The hyperfine ground state of a vacancy with 21 nuclei

A spin 1, S₁, has H = Σ A S₁·I (model values, MHz) with 6 × ¹⁴N (I = 1, A = 60), 3 × ¹⁴N (I = 1, A = 3), 6 × ¹⁴N (I = 1, A = −2) and 6 × ¹¹B (I = 3/2, A = −50). Bound the lowest energy E₀.

Bounds are rounded outwards (lower ones down, upper ones up), term by term in the sums for δ. Errors come from the printed bounds.

E₀ is at least the sum of the minima of H's parts, and for spins a ≤ b a dot product lies between −a(b+1) and ab. Nucleus by nucleus, E₀ ≥ −6×60×1×(1 + 1) − 3×3×1×(1 + 1) − 6×2×1×1 − 6×50×1×(3/2) = −1200.

Call the groups' total spins S₂ to S₅. A star of bonds has no sign problem, so by Perron–Frobenius the ground state has each at its largest size, K = 6×1 = 6 for S₂, 3×1 = 3 for S₃, 6×1 = 6 for S₄ and 6×3/2 = 9 for S₅. Lieb–Mattis gives its total spin, S = |6 + 3 − 6 − 9 − 1| = 7. The collinear state gives E₀ ≤ −1×(60×6 + 3×3 + 2×6 + 50×9) = −831, and group by group E₀ ≥ −60×1×(6 + 1) − 3×1×(3 + 1) − 2×1×6 − 50×1×9 = −894.

Slice the couplings into nested layers, each with one coupling to a sum of spins S(…):
  57 S₁·S₂ ≥ −57×1×(6 + 1) = −399
  3 S₁·S(2,3) ≥ −3×1×(9 + 1) = −30
  −2 S₁·S₄ ≥ −2×1×6 = −12
  −50 S₁·S₅ ≥ −50×1×9 = −450
So E₀ ≥ −891.

The negative couplings give at least −462, and the positive ones can be treated better. Split S₁ into 2 spins 1/2, and minimize each alone. For spin 1/2 and A > 0 the ground state has every group up and the central spin down, mixed with single flip-flops. Its energy is −ΣAK/2 − δ, where the secular equation reads δ = Σ A²K/(2ΣAK + 2δ − A). Here 2ΣAK = 738 and A²K = 60²×6 = 21600, 3²×3 = 27. The right side falls with δ, so upper and lower bounds alternate, starting from half the largest A:
  δ ≤ 30 gives δ ≥ 21600/738 + 27/795 ≥ 29.26 + 0.03 = 29.29
  δ ≥ 29.29 gives δ ≤ 21600/736.58 + 27/793.58 ≤ 29.33 + 0.04 = 29.37
So E₀ ≥ −462 − 2×(738/4 + 29.37) = −889.74.

From above, couple spins of sizes a and b to c (a ⊗ b → c), step by step. In a coupled state Sᵢ acts as gᵢS(X) (projection theorem), with g = 1 at first. Joining X to Y adds the energy G times the product S(X)·S(Y), where G = Σ A gᵢgⱼ over the bonds between them:
  Align S(1,5) to 10: g = 1/10 for spin 1 and 9/10 for spin 9, inner bonds −50×9 = −450.
  S(1,5) with S₂, 10 ⊗ 6 → 4: product (20 − 110 − 42)/2 = −66, G = 60×(1/10) = 6, energy −396; g scales by (110 − 66)/20 = 11/5 and −6/5.
  S(1,2,5) with S₄, 4 ⊗ 6 → 10: product (110 − 20 − 42)/2 = 24, G = −2×(11/50) = −0.44, energy −10.56; g scales by (20 + 24)/110 = 2/5 and 3/5.
  S(1,2,4,5) with S₃, 10 ⊗ 3 → 7: product (56 − 110 − 12)/2 = −33, G = 3×(11/125) = 0.264, energy −8.712.
So E₀ ≤ −450 − 396 − 10.56 − 8.712 = −865.272, with S = 7.

Diagonalizing 2347 states certifies −874.66 ≤ E₀ ≤ −874.65 MHz. Measured from the upper end, and relative to the 43.65 that it gains below the collinear state, the errors are 745% for nuclei, 44% for groups, 37% for layers, 35% for δ and 21% for the coupled state. At total Sᶻ = 7, ⟨Sᶻ⟩ ≈ 0.791 for S₁, −4.762 for S₂, −2.579 for S₃, 5.859 for S₄ and 7.691 for S₅.